Bounds on BeHe₂⁶⁺ (isosceles triangle with apex angle 90°, R = 1.5 bohr) carried over from other molecules

Two electrons move in the continuum around fixed nuclei: He(1) and He(2) are each a distance R from Be, at an angle of 90°, where R = 1.5. In atomic units Ĥ = h₁ + h₂ + 1/r₁₂, with h = −∇²/2 − 2/r_He(1) − 4/r_Be − 2/r_He(2). Energies omit the nuclear repulsion, 2·8/1.5 + 4/2.1213 ≈ 12.552. The point group is C2v, with He(1) at (0, 1.06, −0.53), Be at (0, 0, 0.53) and He(2) at (0, −1.06, −0.53). How well do certified results for other charges and sizes bound the energy E of its lowest singlet and triplet, with no new integral?

Bounds are rounded outwards (lower ones down, upper ones up), with L/κ and its weighted sum rounded down and the cost of missing charge up. Percentages come from the printed numbers.

Let another molecule have the certified lower bound L, and fit on some of these centres when enlarged κ times. Scaling gives κT − ΣZ/r + 1/r₁₂ ≥ L/κ with its charges Z, where T is the kinetic energy. Averaging over equivalent placings shares those charges out. From a library of solved molecules of comparable charge and size, a linear program picks some, with weights w that use no more repulsion than Ĥ has (Σw ≤ 1), and leave a share t = 1 − Σwκ ≥ 0 of T. If charges totalling z are missing once w is rounded down, they and tT are bounded like a hydrogenic atom, which costs z²/t for singlets and 5z²/(8t) for triplets. Then E is at least Σ wL/κ less that cost. Each row names a molecule, its charges and the centres that it is put on, and κ is the first two centres' distance here over that in the molecule (rounded up if irrational).

singlets of diatomics | L | κ | Z at He(1) | Z at Be | L/κ | w
Be₂⁶⁺ (4, 4) on He(1), Be | −20.757 | 1.5/1.5 = 1 | 2 | 4 | −20.757 | 1
weighted sum |  | 1 | 2 | 4 | −20.7570 | 1

No charge is missing, so E ≥ −20.7570.

singlets of up to three centres | L | κ | Z at He(1) | Z at Be | L/κ | w
LiHe₂⁵⁺ (2, 3, 2) on He(1), Be, He(2) | −11.355 | 1.5/2 = 0.75 | 2 | 3 | −15.140 | 1
weighted sum |  | 0.75 | 2 | 3 | −15.1400 | 1

With z = 1 and t = 0.25, E ≥ −15.1400 − 4.0000 = −19.1400. From above, the library's best singlet trial function for this shape, that of CH₂⁶⁺ (1, 6, 1) on He(1), Be, He(2), with κ = 1.5, has T ≤ 32.380, 1/r₁₂ ≤ 3.437 and Σ1/r ≥ 2.009 at He(1)/He(2) and 11.368 at Be, so E ≤ 32.380/1.5² + (3.437 − 4·2.009 − 4·11.368)/1.5 ≤ −18.989.

triplets of diatomics | L | κ | Z at He(1) | Z at Be | L/κ | w
Be₂⁶⁺ (4, 4) on He(1), Be | −20.686 | 1.5/1.5 = 1 | 2 | 4 | −20.686 | 1
weighted sum |  | 1 | 2 | 4 | −20.6860 | 1

No charge is missing, so E ≥ −20.6860.

triplets of up to three centres | L | κ | Z at He(1) | Z at Be | L/κ | w
LiHe₂⁵⁺ (2, 3, 2) on He(1), Be, He(2) | −10.279 | 1.5/2 = 0.75 | 2 | 3 | −13.706 | 1
weighted sum |  | 0.75 | 2 | 3 | −13.7060 | 1

With z = 1 and t = 0.25, E ≥ −13.7060 − 2.5000 = −16.2060. From above, the library's best triplet trial function for this shape, that of LiHe₂⁵⁺ (2, 3, 2) on He(1), Be, He(2), with κ = 0.75, has T ≤ 6.541, 1/r₁₂ ≤ 0.538 and Σ1/r ≥ 1.653 at He(1)/He(2) and 3.580 at Be, so E ≤ 6.541/0.75² + (0.538 − 4·1.653 − 4·3.580)/0.75 ≤ −15.563.

Solving this system directly shows the losses. In brackets is each bound's distance from the direct upper bound, relative to the ionization energy (the ion's ground energy, from a separate trial function, less this level's upper bound: −10.683 + 19.040 = 8.357 for ¹A₁, −10.683 + 15.783 = 5.100 for ³A₁):

spin | direct enclosure | direct, without electron repulsion | carried lower bounds | carried upper bound
singlet | [−19.0402532, −19.0402134] | −21.372 (28%) | −20.7570 (21%), −19.1400 (1.2%) | −18.989 (0.61%)
triplet | [−15.783571, −15.783469] | −16.566 (15%) | −20.6860 (96%), −16.2060 (8.3%) | −15.563 (4.3%)

The carried bounds alone put the triplet at least 2.7830 above the singlet.